The best order of 6 unequal ions in a linear harmonic trap

6 classical particles move on the x axis: 1 of kind A (charge q = 1, trap energy 0.5x²), 3 of kind B (charge q = 2, trap energy 0.5x²) and 2 of kind C (charge q = 9, trap energy 0.5x²). A pair at distance r adds qq′/r. Find the order in the ground state, and enclose its energy E₀.

Bounds, including the cost of other orders, are rounded outwards (lower ones down, upper ones up), and the closest rival's energy down and its slack up. Percentages come from the printed bounds.

Clusters first. Write each trap energy as kx²/2. The k total 6, so Lagrange's identity bounds the trap energy below by Σ_pairs kk′r²/12, and each pair can be minimized alone.
pair | number | energy | best r | minimum
AB | 3 | (1/12)r² + 2/r | 2.289 | 1.3104
AC | 2 | (1/12)r² + 9/r | 3.78 | 3.5717
BB | 3 | (1/12)r² + 4/r | 2.884 | 2.0801
BC | 6 | (1/12)r² + 18/r | 4.762 | 5.6696
CC | 1 | (1/12)r² + 81/r | 7.862 | 15.4536
So E₀ ≥ 66.78. The sum of a triple's three such pair energies has the minimum (certified as below) BAB 4.953 (×3), BAC 10.700 (×6), CAC 22.605 (×1), BBB 6.962 (×1), BBC 14.154 (×6), CBC 27.031 (×3). Each pair lies in 4 triples, and dividing the total by 4 gives E₀ ≥ 68.66. The 15 clusters of 4, divided by 6, give 70.82. The 6 clusters of 5, divided by 4, give 72.48.

In a fixed order each pair energy is convex in x′ − x, so it lies above its tangent at trial positions, a constant force qq′/r². The particles then decouple. With G the net force on one from the others, minimizing kx²/2 − Gx gives E ≥ E_trial − Σ (kx − G)²/(2k) for that whole order. Take CBABBC at −4.6, −1.6, −0.6, 0.4, 1.7, 4.7. For each later particle, a row gives the distance, the pair energy and the force on that particle.
C₁ | 3, 6, 2 | 4, 2.25, 0.563 | 5, 3.6, 0.72 | 6.3, 2.857, 0.454 | 9.3, 8.71, 0.937
B₂ | 1, 2, 2 | 2, 2, 1 | 3.3, 1.212, 0.367 | 6.3, 2.857, 0.454
A₃ | 1, 2, 2 | 2.3, 0.87, 0.378 | 5.3, 1.698, 0.32
B₄ | 1.3, 3.077, 2.367 | 4.3, 4.186, 0.973
B₅ | 3, 6, 2
particle | G | kx | slack
C₁ | −4.674 | −4.6 | 0.0027
B₂ | −1.821 | −1.6 | 0.024
A₃ | −0.135 | −0.6 | 0.11
B₄ | 0.38 | 0.4 | 0.00020
B₅ | 1.566 | 1.7 | 0.0090
C₆ | 4.684 | 4.7 | 0.00013
The rows' pair energies sum to 23.417 + 8.069 + 4.568 + 7.263 + 6, and the trap adds 24.610. The minimum for CBABBC is therefore in [73.78, 73.93].

trial for CBABBC | lower | upper | gap/E₀
equal spacing 1.9 from −4.75, matched to the equilibrium | 31 | 83 | 70%
equilibrium rounded to 0.1 | 73.78 | 73.93 | 0.20%
equilibrium rounded to 0.01 | 73.9117 | 73.9131 | 0.0019%
equilibrium rounded to 0.001 | 73.912957 | 73.912982 | 3.4×10⁻⁵%
Measured from the final upper bound, the cluster bounds leave 9.7%, 7.1%, 4.2% and 1.9%.

The closest rival, CABBBC, taken at −4.5, −1.7, −0.7, 0.5, 1.7, 4.7, has the unbalanced forces −0.04, 0.042, −0.143, −0.387, 0.413, 0.114, so it can't go below its energy less its slack, 74.544 − 0.179 = 74.365. Certifying all 30 orders (up to reflection) at their equilibria, in interval arithmetic, took 0.04 s. The table has the lowest 14 and the highest two.
rank | order | spacings | E, at least
1 | CBABBC | 3.01, 1.06, 0.96, 1.28, 3.01 | 73.912979
2 | CABBBC | 2.81, 0.99, 1.20, 1.27, 3.00 | 74.525
3 | BCABBC | 2.12, 2.06, 1.01, 1.28, 3.03 | 83.05
4 | BCBABC | 2.10, 2.32, 0.97, 1.07, 3.04 | 83.23
5 | BCBBAC | 2.09, 2.32, 1.22, 0.97, 2.85 | 83.98
6 | ACBBBC | 1.50, 2.34, 1.22, 1.27, 3.01 | 84.81
7 | BBBACC | 1.36, 1.20, 0.99, 1.88, 4.13 | 86.79
8 | BBABCC | 1.37, 1.01, 0.90, 2.15, 4.12 | 87.34
9 | BBCABC | 1.34, 1.99, 1.81, 1.13, 3.09 | 87.40
10 | BACBBC | 1.24, 1.55, 2.15, 1.29, 3.04 | 87.94
11 | BBCBAC | 1.33, 1.98, 2.11, 0.98, 2.91 | 88.38
12 | BABBCC | 1.19, 0.87, 1.14, 2.16, 4.10 | 88.39
13 | BBACBC | 1.36, 1.05, 1.65, 2.18, 3.11 | 88.58
14 | BBBCAC | 1.33, 1.19, 2.02, 1.74, 3.06 | 89.15
29 | BACCBB | 1.21, 1.47, 3.31, 1.89, 1.29 | 104.78
30 | ABCCBB | 0.84, 1.80, 3.30, 1.89, 1.29 | 107.21
The first equilibrium's energy is at most 73.912980. So 73.912979 ≤ E₀ ≤ 73.912980, and the ground state is CBABBC. Any inequivalent order costs at least 0.61 more, about 0.83% of E₀.